A particle in a polyomino of 16 squares

· · · · A ·
· B C D E ·
· F G H I ·
J K L M N O
· P · · · ·

A to P are unit squares. Bound the lowest eigenvalue λ of the continuum −∇² in the lettered region, with ψ = 0 on its walls. Which shared edges matter most to the lower bound?

Bounds are rounded outwards (lower ones down, upper ones up). Gaps and losses come from the printed bounds.

Enlarging the region lowers λ, so the enclosing 6×5 box gives λ ≥ π²(1/36 + 1/25) ≥ 0.6689. Rounding it into a disc of the same area 16 also lowers it (Faber–Krahn), so λ ≥ 2.4048²π/16 ≥ 1.135. Along a wall-to-wall chord of length ℓ, the kinetic energy is at least π²/ℓ² per unit probability. Summed over the axis-parallel chords through a point, 1/ℓ² is 1/36 + 1/16 = 13/144 in K and N; 1/16 + 1/16 = 1/8 in B, E, F and I; 1/36 + 1/9 = 5/36 in L and M; 1/16 + 1/9 = 25/144 in C, D, G and H; 1/36 + 1 = 37/36 in J and O; 1/16 + 1 = 17/16 in A and P. So λ ≥ 13π²/144 ≥ 0.8910.

The inscribed 4×3 rectangle BCDEFGHIKLMN gives λ ≤ 25π²/144 ≤ 1.714. A better trial state mixes the normalized ground states of four rectangles, each extended by zero: u₁ on BCDEFGHIKLMN (4×3, level 1.714), u₂ on JKLMNO (6×1, level 10.15), u₃ on AEIN (1×4, level 10.49) and u₄ on BFKP (1×4, level 10.49). Where they overlap, (∫uᵢuⱼ, ∫∇uᵢ·∇uⱼ) is (0.335, 0.460) for u₁u₂; (0.213, 0.264) for u₁u₃ and u₁u₄; (0.0876, 0.0782) for u₂u₃; (0.211, 0.189) for u₂u₄. These are rounded to the safe side, and ψ = 100u₁ + u₂ + u₃ + u₄ has ∫ψ² ≥ 10155.7972 and ∫|∇ψ|² ≤ 17369.2644, so λ ≤ 1.711.

Hersch's method gives each shared edge its own number p, and adds p∫ψ² over that edge to the energy on one side and −p∫ψ² on the other, which changes nothing in total. Each square then separates into intervals with these Robin coefficients at their ends (∞ at walls), and λ is at least the lowest square's level. The table gives each interval's two coefficients and its ground state, with rounded constants and coordinates measured within the square, and adds up the exact levels, each rounded down.

square | x ends: ground state | y ends: ground state | level ≥
A | (∞, ∞): sin(πx) | (−2.88, ∞): sinh(2.86(1−y)) | 9.869 − 8.187 = 1.682
B | (∞, −0.78): sin(0.795x) | (−0.64, ∞): sin(1.00(1−y)) | 0.631 + 1.005 = 1.636
C | (0.78, −0.01): cos(0.775x − 0.79) | (−0.62, ∞): sin(1.03(1−y)) | 0.601 + 1.057 = 1.658
D | (0.01, 0.56): cos(0.694x − 0.014) | (−0.58, ∞): sin(1.08(1−y)) | 0.481 + 1.159 = 1.640
E | (−0.56, ∞): sin(1.10(1−x)) | (−0.54, 2.88): sin(0.660(1−y) + 0.23) | 1.209 + 0.435 = 1.644
F | (∞, −0.71): sin(0.906x) | (0.27, 0.64): cos(0.905y − 0.29) | 0.821 + 0.819 = 1.640
G | (0.71, 0.01): cos(0.763x − 0.75) | (0.54, 0.62): cos(1.03y − 0.48) | 0.581 + 1.054 = 1.635
H | (−0.01, 0.73): cos(0.755x + 0.013) | (0.6, 0.58): cos(1.04y − 0.53) | 0.570 + 1.072 = 1.642
I | (−0.73, ∞): sin(0.876(1−x)) | (0.41, 0.54): cos(0.936y − 0.41) | 0.767 + 0.876 = 1.643
J | (∞, −2.88): sinh(2.86x) | (∞, ∞): sin(πy) | −8.187 + 9.869 = 1.682
K | (2.88, −0.41): sin(0.832x + 0.28) | (2.88, −0.27): sin(0.974y + 0.33) | 0.691 + 0.949 = 1.640
L | (0.41, 0.02): cos(0.618x − 0.59) | (∞, −0.54): sin(1.12y) | 0.381 + 1.259 = 1.640
M | (−0.02, 0.71): cos(0.739x + 0.027) | (∞, −0.6): sin(1.05y) | 0.545 + 1.108 = 1.653
N | (−0.71, 2.88): sin(0.269(1−x) + 0.093) | (∞, −0.41): sin(1.26y) | 0.072 + 1.575 = 1.647
O | (−2.88, ∞): sinh(2.86(1−x)) | (∞, ∞): sin(πy) | −8.187 + 9.869 = 1.682
P | (∞, ∞): sin(πx) | (∞, −2.88): sinh(2.86y) | 9.869 − 8.187 = 1.682

Hence λ ≥ 1.635, set by G. Subdividing tightens this. Each row below uses the optimal p on its grid for the lower bound, and Rayleigh–Ritz with piecewise biquadratic functions for the upper one. Graded parts grow as 1:3:5:… from both ends.

parts per side | numbers p | functions | lower | upper | gap/upper | time
1 | 21 | 43 | 1.643 | 1.682 | 2.3% | 8 ms
2 equal | 106 | 213 | 1.654 | 1.676 | 1.3% | 20 ms
4 equal | 468 | 937 | 1.6635 | 1.6733 | 0.59% | 50 ms
8 equal | 1960 | 3921 | 1.6682 | 1.6726 | 0.26% | 0.2 s
8 graded | 1960 | 3921 | 1.6701 | 1.6722 | 0.13% | 0.2 s
16 graded | 8016 | 16033 | 1.67152 | 1.67211 | 0.035% | 0.9 s

The certificate's 1.635 closes 93% of the gap between Faber–Krahn's 1.135 and the upper bound 1.67211.

The undivided squares give 1.643 with optimal p. Here one edge at a time is held at p = 0, a plain Neumann cut, and the others are re-optimized.

edge | size of its best p | λ ≥ | loss
H–I | 0.73 | 1.534 | 0.109
F–G | 0.70 | 1.537 | 0.106
C–G | 0.63 | 1.537 | 0.106
H–M | 0.61 | 1.544 | 0.099
D–H | 0.58 | 1.549 | 0.094
G–L | 0.54 | 1.555 | 0.088
K–P | 2.89 | 1.576 | 0.067
J–K | 2.89 | 1.581 | 0.062
A–E | 2.89 | 1.611 | 0.032
B–C | 0.78 | 1.612 | 0.031
N–O | 2.89 | 1.615 | 0.028
M–N | 0.72 | 1.615 | 0.028
D–E | 0.56 | 1.621 | 0.022
B–F | 0.63 | 1.624 | 0.019

No other edge costs more than the last row. The largest p, 2.89 at A–E (tied with three others), isn't the most needed: its two squares hold 2.0% of the best trial state, and those of H–I hold 30%.